Pairing the squares of a quadratic Hamiltonian

A particle in the plane has coordinates x, y and momenta p, q, with [x, p] = [y, q] = i. Find the lowest energy E₀ of H = (p − 4y)² + q² + (2x + y)² + (3y)².

E₀ is rounded down, and the product state's energy is rounded up. Percentages come from the rounded numbers as printed.

Number the squared operators in order, with [Lⱼ, Lₖ] = icⱼₖ. Then Lⱼ² + Lₖ² ≥ |cⱼₖ|, the difference being (Lⱼ ± iLₖ)†(Lⱼ ± iLₖ). The pairings give
  c₁₂ = −4 and c₃₄ = 0: H ≥ 4
  c₁₃ = −2 and c₄₂ = 3: H ≥ 5
  c₁₄ = 0 and c₂₃ = −1: H ≥ 1

Rotating L₂, L₃ and L₄ keeps H, and turns the first pairing's bound into n·(e ± b) for any unit vector n, where e and b are the two columns above. A rotation of all four makes two pairs that commute with each other, so the best n is sharp. Here e + b = (−4, 1, −1) and e − b = (−4, −5, 1), with squared lengths 18 and 42. So E₀ = √42 > 6.4807.

With symmetrized products, H = 4x² + 4xy + 26y² − 8yp + p² + q². The best centred product state has √(4·1) + √(26·1) = 2 + √26 < 7.0991, which is 9.5% too high, while the best plain pairing, 5, is 23% too low.